Bounds from concavity in the Kondo–Heisenberg model on a branched chain with three sites per cell at n = 1

Spin-½ electrons move on an infinite one-dimensional lattice with sites A, B and C in each cell. Each site i also has a localized spin ½, labelled i′. Each cell's bonds, with the far end's cell offset in brackets, are of two types:
  α: A–C, B–C
  β: C–C(1)
Coordination numbers are 1 for A and B, and 4 for C.

  H = Σ_bonds [−t T_ij + J′ S_i′·S_j′] + Σ_sites J_K S_i·S_i′,

with T_ij = Σ_σ (c†_iσ c_jσ + h.c.) and S_i the spin at i. Here t = 1, J′ = 0.5 and J_K = 3. There is n = 1 electron per site, and e is the ground-state energy per site. What do energy bounds at other values of J′ prove about w = ⟨∂H/∂J′⟩ per site, in any ground state at J′ = 0.5?

Bounds on e and w are rounded outwards (lower ones down, upper ones up). Gaps come from the printed numbers.

Here w = (2/3)⟨S_i′·S_j′ on α bonds⟩ + (1/3)⟨S_i′·S_j′ on β bonds⟩, averaged over equivalent terms. The ground state at J′ = 0.5 is a trial state at any other J′, so e(J′) ≤ e(0.5) + (J′ − 0.5)w. A lower bound at a larger J′ therefore limits w from below, and one at a smaller J′ from above.

Lower bounds come from Anderson's argument. In a symmetry-averaged state equivalent terms have equal means, so one cell of H has the same mean as any cluster operator h with the same total coefficient for each type of term. That mean is at least the lowest level of h over all particle numbers. The equivalent sites are A ~ B. The coefficients are optimized on the sites A0 C0 C1, and then on C0 A1 B1 C1 C2, there with T_ij and S_i·S_j allowed on further pairs, in 0.7 s a point. Sites are named by position, so B1 is site B of cell 1. Upper bounds are from matrix-product states of bond dimension up to 56. The gap between the two is given relative to the energy that the upper bound gains over uncorrelated sites, filled at random so as to minimize just the on-site terms.

At J′ = 0.5, with sites numbered from 1 as listed, the coefficients on three sites round to
  h = −2 T_12 − T_23 + 6 S_1·S_1′ + 3.28 S_2·S_2′ − 0.28 S_3·S_3′ + S_1′·S_2′ + 0.5 S_2′·S_3′.
With 0, 1, 2, … electrons the lowest levels are about −0.81, −5.70, −8.14, −8.228, −8.14, −5.70, −0.81. The proved minimum gives e ≥ −8.2277/3 ≥ −2.7426. A separate certificate, not shown, has less rounded coefficients, and its own minimum over all particle numbers gives −2.7420.

At J′ = 1, the coefficients on three sites round to
  h = −2 T_12 − T_23 + 6 S_1·S_1′ + 3.48 S_2·S_2′ − 0.48 S_3·S_3′ + 2 S_1′·S_2′ + S_2′·S_3′.
The levels are about −1.62, −6.13, −8.57, −8.639, −8.57, −6.13, −1.62. The proved minimum gives e ≥ −8.6395/3 ≥ −2.8799. A separate certificate with less rounded coefficients gives −2.8796.

The table's other lower bounds, including all those on 5 sites, come from separate certificates that are not shown. Unless stated otherwise, what follows uses the better lower bound in each row.
J′ | lower bound, 3 sites | lower bound, 5 sites | upper bound | uncorrelated sites | gap
0 | −2.6335 | −2.4848 | – | – | –
0.125 | −2.6576 | −2.4971 | – | – | –
0.25 | −2.6838 | −2.5112 | −2.5007 | −2.2500 | 4.2%
0.375 | −2.7119 | −2.5269 | – | – | –
0.5 | −2.7420 | −2.5444 | −2.5301 | −2.2500 | 5.1%
0.75 | −2.8074 | −2.5842 | – | – | –
1 | −2.8796 | −2.6302 | −2.6050 | −2.2500 | 7.1%
1.5 | −3.0418 | −2.7386 | – | – | –
2 | −3.2243 | −2.8649 | – | – | –

The chords from J′ = 0.5 are:
  to 0: w ≤ (−2.5301 + 2.4848)/0.5 ≤ −0.090
  to 0.125: w ≤ (−2.5301 + 2.4971)/0.375 ≤ −0.088
  to 0.25: w ≤ (−2.5301 + 2.5112)/0.25 ≤ −0.075
  to 0.375: w ≤ (−2.5301 + 2.5269)/0.125 ≤ −0.025
  to 0.75: w ≥ (−2.5842 + 2.5301)/0.25 ≥ −0.217
  to 1: w ≥ (−2.6302 + 2.5301)/0.5 ≥ −0.201
  to 1.5: w ≥ (−2.7386 + 2.5301) ≥ −0.209
  to 2: w ≥ (−2.8649 + 2.5301)/1.5 ≥ −0.224
So −0.201 ≤ w ≤ −0.090, from J′ = 1 and 0. The trial state has −0.129 (uncertified). With three sites the range is −0.463 to 0.207. The short chord to 0.75 is not the best, and over so small a step the gap 0.0143 amounts to 0.057 in w.

At J′ = 0.25 the best chords go to 0.75 and 0: w ≥ (−2.5842 + 2.5007)/0.5 ≥ −0.167 and w ≤ (−2.5007 + 2.4848)/0.25 ≤ −0.063, against −0.106 in the trial state.
At J′ = 1 the best chords go to 2 and 0.25: w ≥ (−2.8649 + 2.6050) ≥ −0.260 and w ≤ (−2.6050 + 2.5112)/0.75 ≤ −0.125, against −0.171 in the trial state.
These two ranges overlap, so they do not prove that w changes at all. Concavity also fills in the table: e(0.625) is at least the average of −2.5444 and −2.5842, so at least −2.5643, and at most −2.5301 + 0.125 × (−0.090) ≤ −2.5413.